Two qubits with XX coupling, and one mode with transverse coupling

With Pauli matrices X, Y, Z and an untruncated oscillator a, in units of a's quantum,
H = 0.5Z₁ + Z₂ − 0.25X₁X₂ + a†a + 0.8X₁(a + a†).
Bound the ground energy E from below, by sums of squares and by constraints on the ground state's moments.

Bounds are rounded outwards (lower ones down, upper ones up). Gaps and percentages come from the printed numbers, unless stated otherwise.

H is real and commutes with Z₁Z₂(−1)^(a†a). A Ritz state with up to 10 quanta gives E ≤ −1.90332615, which is S ≈ 0.383 below the uncoupled level at −1.5207. Dropping the square A†A with A = 0.8X₁ + a leaves −0.64 + 0.5Z₁ + Z₂ − 0.25X₁X₂, so E ≥ −2.1607, a gap of 0.67 S.

Any other squares A†A may be dropped too, if what remains acts on the qubits alone. Letting A combine a, a† and qubit operators of the same symmetry gives −1.9560, closing 80% of that gap. Further terms in A, the best pair first, with the runners-up in brackets:
Z₁Z₂a and Z₁Z₂a†: −1.9134, 96% closed (in their place, the pair with Z₁a would reach about −1.9142 and that with Y₁Y₂a −1.9436).

Pruned and rounded, such a certificate is H = R + Σ Qᵢⱼvᵢ†vⱼ, with Q positive semidefinite and given by its lower triangle:
v = (X₁, iY₁Z₂, a, a†, Z₁Z₂a, Z₁Z₂a†),
Q = [0.409; 0.271, 0.409; 0.331, 0.069, 0.469; 0.069, 0.069, 0, 0.031; 0.069, 0.331, −0.03, 0, 0.469; 0.069, 0.069, 0, 0.03, 0, 0.031].
Expanding reproduces H's terms with oscillators, here up to adjoints:
X₁a: 0.331 + 0.069 + 0.331 + 0.069 = 0.8
a†a: 0.469 + 0.031 + 0.469 + 0.031 = 1
iY₁Z₂a: −0.069 + 0.069 − 0.069 + 0.069 = 0
Z₁Z₂a†a: −2·0.03 + 2·0.03 = 0
What remains is R = −0.88 + 0.5Z₁ + Z₂ − 0.25X₁X₂ + 0.482Z₁Z₂, whose lowest eigenvalue gives E ≥ −1.922. This short version closes 93% of the first gap.

Allowing every A that is linear in the oscillator is the same as minimizing ⟨H⟩ over moments of degree 2 with all ⟨A†A⟩ ≥ 0, and gives −1.9133. An eigenstate also has ⟨[H, O]⟩ = 0, which that optimum violates. Of the most violated cases, these four gain most, with shares from unrounded bounds:
[H, X₁Z₂a] = −0.8Z₂ + 0.5iY₂a − X₁Z₂a + iY₁Z₂a has the mean −0.043. Imposed alone, it closes 15% of what is left.
[H, X₁a] = −0.8 − X₁a + iY₁a has the mean 0.041. Imposed alone, it closes 13% of what is left.
[H, iX₁Y₂a†a] = 0.8i(Y₂a − Y₂a†) + 0.5Z₂a†a + 2X₁X₂a†a − Y₁Y₂a†a has the mean −0.023. Imposed alone, it closes 3.2% of what is left.
[H, iY₁a] = −0.8Z₁ + X₁a − iY₁a + 0.5Z₁X₂a − 1.6(Z₁a² + Z₁a†a) has the mean 0.043. Imposed alone, it closes 1.6% of what is left.
A ground state has ⟨O†[H, O]⟩ ≥ 0 as well, since O cannot lower its energy. One case limits the fourth moment:
O = a²: ⟨1.6X₁a†²a + 2a†²a²⟩ ≤ 0.

In the table O runs over the products whose commutator fits the degree, and ⟨Oᵢ†[H, Oⱼ]⟩ is a positive matrix. A row keeps the bound from a subset of its constraints if that came out higher.
constraints | moments | lower bound | gap/S | time
degree 2: squares | 27 | −1.9133 | 0.026 | 10 ms
and [H, O] | 27 | −1.9077 | 0.011 | 20 ms
and O†[H, O] | 27 | −1.90332622 | 1.8e-7 | 70 ms
degree 4: squares alone | 65 | −1.9133 | 0.026 | 50 ms
and O†[H, O] for O = a² | 65 | −1.90359 | 6.9e-4 | 40 ms
and [H, O] | 65 | −1.90345 | 3.2e-4 | 40 ms
and O†[H, O] | 65 | −1.90332622* | 1.8e-7 | 0.2 s
*Proved, but the solver was too inaccurate to tell whether these constraints give more.
Squares of degree 4 alone gain nothing, as their quartic terms cannot cancel. The solver's residuals are bounded with the ground state's ‖aᵏψ‖ ≤ 0.8ᵏ, which follows from taking those powers for O. Maximizing ⟨H⟩ under the last row's constraints gives E ≤ −1.9033260 with no trial state.

With ⟨H⟩ held below the Ritz bound, the sixth row encloses these moments of the equal mixture of ground states:
moment | first row's optimum (uncertified) | proved
⟨Z₁⟩ | −0.622 | [−0.6304, −0.6297]
⟨Z₂⟩ | −0.980 | [−0.9799, −0.9796]
⟨X₁X₂⟩ | 0.196 | [0.1962, 0.1964]
⟨X₁a⟩ | −0.592 | [−0.5586, −0.5581]
⟨a²⟩ | 0.474 | [0.4465, 0.4469]
⟨a†a⟩ | 0.374 | [0.3336, 0.3341]